Two atoms in a one-dimensional trap with a point barrier

Atoms A and B of masses 1 and 2 move on a continuous line, each in a harmonic trap with ħ = ω = 1, at whose centre sits a fixed point barrier C. Pairs repel by gδ(x − x′), with g(AB) = 5, g(AC) = 3 and g(BC) = 5. E is the lowest level of odd parity.

Bounds are rounded outwards (lower ones down, upper ones up). Gaps come from the printed numbers.

In mass-scaled coordinates this is a plane oscillator, where a pair of reduced mass μ makes a δ line of strength γ = g√μ: 5√(2/3) = 4.0825 for AB, 3√1 = 3.0000 for AC and 5√2 = 7.0711 for BC. Each ordering fills a wedge of angle φ, with cos²φ = (2/3) × 1/1² = 2/3 (35.264°) for BAC, cos²φ = (2/3) × 2/2² = 1/3 (54.736°) for ABC and φ = 90° for ACB. Free levels are 2, 2, 4, 4, 4, 4, 6, 6, …, and hard cores on all three pairs give 1 + 180°/90.000° in ACB, so 2 ≤ E ≤ 3.

In the free states with (1, 0) and (0, 1) quanta along and across AB, √π V = 4.0825 × [[1, 0], [0, 0]] + 3.0000 × [[2/3, 0.4714], [0.4714, 1/3]] + 7.0711 × [[1/3, −0.4714], [−0.4714, 2/3]] ≈ [[8.440, −1.919], [−1.919, 5.714]], with eigenvalues 4.723 and 9.431, so first order estimates 2 + 4.723/√π = 4.665, beyond even the hard-core value.

Weinstein weakens each line by letting it act on only n Hermite modes. With G their free resolvent, each negative eigenvalue of 1/γ + G(ε) is a level lifted above ε. Take ε = 2.77 and the mode x exp(−x²/2), which leaves 1.27 for the motion across. On one line G = Γ(−0.385)/2Γ(0.115) = −0.22996. Between lines whose directions differ by θ, √π G = Σⱼ C(2j, j) 4⁻ʲ cos²ʲ⁻¹θ (cos²θ − 2j sin²θ)/(2j + 2 − ε):
AB and AC, θ = 35.264°: √(2/3) × [−1/0.77 − (1/6)/3.23 − (5/27)/5.23 − (35/216)/7.23 + …], so the whole series gives G = −0.66626
AB and BC, θ = 54.736°: √(1/3) × [−1/0.77 − (1/2)/1.23 − (7/24)/3.23 − (55/432)/5.23 − (175/3456)/7.23 + …], so G = −0.59605
AC and BC, θ = 180° − 90.000°: G = 0 at a right angle.
On AB, AC and BC, 1/γ + G = [[0.24495 − 0.22996, −0.66626, −0.59605], [−0.66626, 0.33333 − 0.22996, 0], [−0.59605, 0, 0.14142 − 0.22996]], with eigenvalues −0.883, −0.0030 and 0.915. Of two free levels under 2.77, none can stay, so E ≥ 2.77. At 2.82, [[0.071, −0.630, −0.576], [−0.630, 0.160, 0], [−0.576, 0, −0.032]] lifts one of two, too few.

Rayleigh–Ritz with polynomials in each wedge's polar coordinates gives upper bounds. Gaps are relative to the shift from 2, about 0.773.
n | trial functions | lower | upper | gap | time
1 | hard cores | 2.77 | 3.00 | 30% | 70 ms
2 | 18 | 2.7732 | 2.7798 | 0.85% | 80 ms
4 | 60 | 2.773389 | 2.773457 | 0.0088% | 0.11 s
8 | 126 | 2.773430 | 2.773445 | 0.0019% | 0.18 s
16 | 270 | 2.7734401 | 2.7734434 | 0.00043% | 0.37 s
32 | 432 | 2.77344259 | 2.77344334 | 9.7×10⁻⁵% | 1.0 s
So 2.77344259 ≤ E ≤ 2.77344334. Eight modes give 2.688 without AB (whose trial ⟨V⟩ is 0.003), 2.325 without AC (whose trial ⟨V⟩ is 0.120) and 2.141 without BC (whose trial ⟨V⟩ is 0.065).

The same methods enclose the other low levels of this symmetry.
level | free | bounds (lower at n = 8) | all cores hard
second | 2 | [3.840047, 3.840123] | 1 + 180°/54.736° ≈ 4.289 in ABC
third | 4 | [4.622132, 4.622144] | 3 + 180°/90.000° ≈ 5.000 in ACB
fourth | 4 | [4.739354, 4.739392] | 1 + 360°/90.000° ≈ 5.000 in ACB
fifth | 4 | [5.275776, 5.275785] | 1 + 180°/35.264° ≈ 6.104 in BAC
sixth | 4 | [5.76709, 5.76748] | 3 + 180°/54.736° ≈ 6.289 in ABC

Scaling all couplings:
g(AB), g(AC), g(BC) | lower at n = 16 | upper
0.5, 0.3, 0.5 | 2.2211354 | 2.2211356
2.5, 1.5, 2.5 | 2.6172293 | 2.6172312
10, 6, 10 | 2.8766499 | 2.8766535
50, 30, 50 | 2.9736465 | 2.9736477